Classical spins with off-diagonal and single-ion terms on the simple cubic lattice, with J₁, Γ₂ and A

The infinite simple cubic lattice consists of the integer points (x, y, z), with metric R² = x² + y² + z². Each site has a classical unit vector S in three dimensions, and each pair of class 1 has the energy J₁ S·S′ and each pair of class 2 has the energy −Γ₂ n_αn_β(S_αS′_β + S_βS′_α). For the separation (x, y, z) from S to S′, n is the shortest integer vector along it, and α, β are the axes on which n is not zero. Each site adds A S_z².

class | R² | example | pairs per site
1 | 1 | (0,0,0) to (1,0,0) | 3
2 | 2 | (0,0,0) to (1,1,0) | 6

Bound the ground-state energy per site, E₀, for (J₁, Γ₂, A) = (1, 3, 2), (−3, 3, −2), (4, −3, −3) and (−3, −2, 3).

Decimal bounds are rounded outwards (lower ones down, upper ones up). Gaps come from the printed bounds.

The Luttinger–Tisza method relaxes |S| = 1 on every site to ⟨|S|²⟩ = 1 on average. The energy is then a quadratic form in Fourier modes, so E₀ ≥ min λ(k), where λ is the lowest eigenvalue of Λ = ½ Σ M e^(ik·r), summed over the separations r, with M the matrix of a bond S·MS′ (and twice the single-ion matrix at r = 0). Here k·r = ux + vy + wz. The nonzero upper entries are
Λ(x,x) = Λ(y,y) = J₁(cos u + cos v + cos w)
Λ(x,y) = 2Γ₂ sin u sin v
Λ(x,z) = 2Γ₂ sin u sin w
Λ(y,z) = 2Γ₂ sin v sin w
Λ(z,z) = J₁(cos u + cos v + cos w) + A

Symmetric points of the zone, with some exact eigenvalues, are:
k₁ = (0°, 0°, 0°): 3J₁ (×2), 3J₁ + A
k₂ = (180°, 0°, 0°): J₁ (×2), J₁ + A
k₃ = (0°, 0°, 180°): J₁ (×2), J₁ + A
k₄ = (180°, 180°, 0°): −J₁ (×2), A − J₁
k₅ = (180°, 0°, 180°): −J₁ (×2), A − J₁
k₆ = (180°, 180°, 180°): −3J₁ (×2), A − 3J₁

For (1, 3, 2), the largest singular value of M is 1 in class 1 and 3 in class 2, and the single-ion term is at least 0, so term by term E₀ ≥ −3·1 − 6·3 = −21.
In floating point, λ = 3, 1, 1, −1, −1, −3 at the symmetric points. The least found is −43/6, at k = (99.6°, 99.6°, 180°). A grid of N steps along each reciprocal period misses at most B(2π/N)²/8, where B sums bounds on Λ's second derivatives in those phases. With B = 39, the grids N = 8, 64, 8192 (refined only where needed, in interval arithmetic) have the least λ = −7, −7.1618, −7.16667, and so prove E₀ ≥ −10.1, −7.209, −7.1667, in 0.5 s. The eigenvector there is linearly polarized.
Coplanar spins, optimized in the 32-site cell with periods (2,2,2), (2,−2,2), (−2,2,2) (directions not listed), have energies per site, coupling by coupling, of (−1, −6, 0) and E = −7. So −7.1667 ≤ E₀ ≤ −7. Relative to the size of the upper bound, the gaps were 200% (terms) and 2.4% (Luttinger–Tisza).

For (−3, 3, −2), the largest singular value of M is 3 in class 1 and 3 in class 2, and the single-ion term is at least −2, so term by term E₀ ≥ −3·3 − 6·3 − 2 = −29.
Here λ = −11, −5, −5, 1, 1, 7 at the symmetric points. The least found is −11.6107, at k = (59.2°, 0°, 59.2°). With B = 45, the grids N = 8, 64, 8192 have the least λ = −11.4049, −11.6010, −11.61067, and so prove E₀ ≥ −14.9, −11.656, −11.6107, in 0.8 s. The eigenvector there is linearly polarized.
Parallel spins along (0,0,1) have energies (−9, 0, −2) and E = −11. So −11.6107 ≤ E₀ ≤ −11. The gaps were 164% (terms) and 5.6% (Luttinger–Tisza).

For (4, −3, −3), the largest singular value of M is 4 in class 1 and 3 in class 2, and the single-ion term is at least −3, so term by term E₀ ≥ −3·4 − 6·3 − 3 = −33.
Here λ = 9, 1, 1, −7, −7, −15 at the symmetric points. The least found is −16.1645, at k = (121.5°, 121.5°, 119.1°). With B = 48, the grids N = 8, 64, 8192 have the least λ = −15.7279, −16.1528, −16.1645, and so prove E₀ ≥ −19.5, −16.211, −16.1646, in 0.5 s. The eigenvector there is linearly polarized.
Noncoplanar spins, optimized in the 27-site cell with periods (3,0,0), (0,3,0), (0,0,3) (directions not listed), have energies (−5.47241, −8.45790, −1.28327) and E ≤ −15.2135. So −16.1646 ≤ E₀ ≤ −15.2135. The gaps were 117% (terms) and 6.3% (Luttinger–Tisza).

For (−3, −2, 3), the largest singular value of M is 3 in class 1 and 2 in class 2, and the single-ion term is at least 0, so term by term E₀ ≥ −3·3 − 6·2 = −21.
Here λ = −9, −3, −3, 3, 3, 9 at the symmetric points. The least found is −9.7597, at k = (55.7°, 55.7°, 50.7°). With B = 33, the grids N = 8, 64, 8192 have the least λ = −9.6389, −9.7593, −9.7597, and so prove E₀ ≥ −12.2, −9.800, −9.7598, in 0.6 s. The eigenvector there is linearly polarized.
Coplanar spins, optimized in the 7-site cell with periods (1,0,1), (0,1,1), (2,2,−3) (directions not listed), have energies (−8.3747, −0.7892, 0.0980) and E ≤ −9.0659. So −9.7598 ≤ E₀ ≤ −9.0659. The gaps were 132% (terms) and 7.7% (Luttinger–Tisza).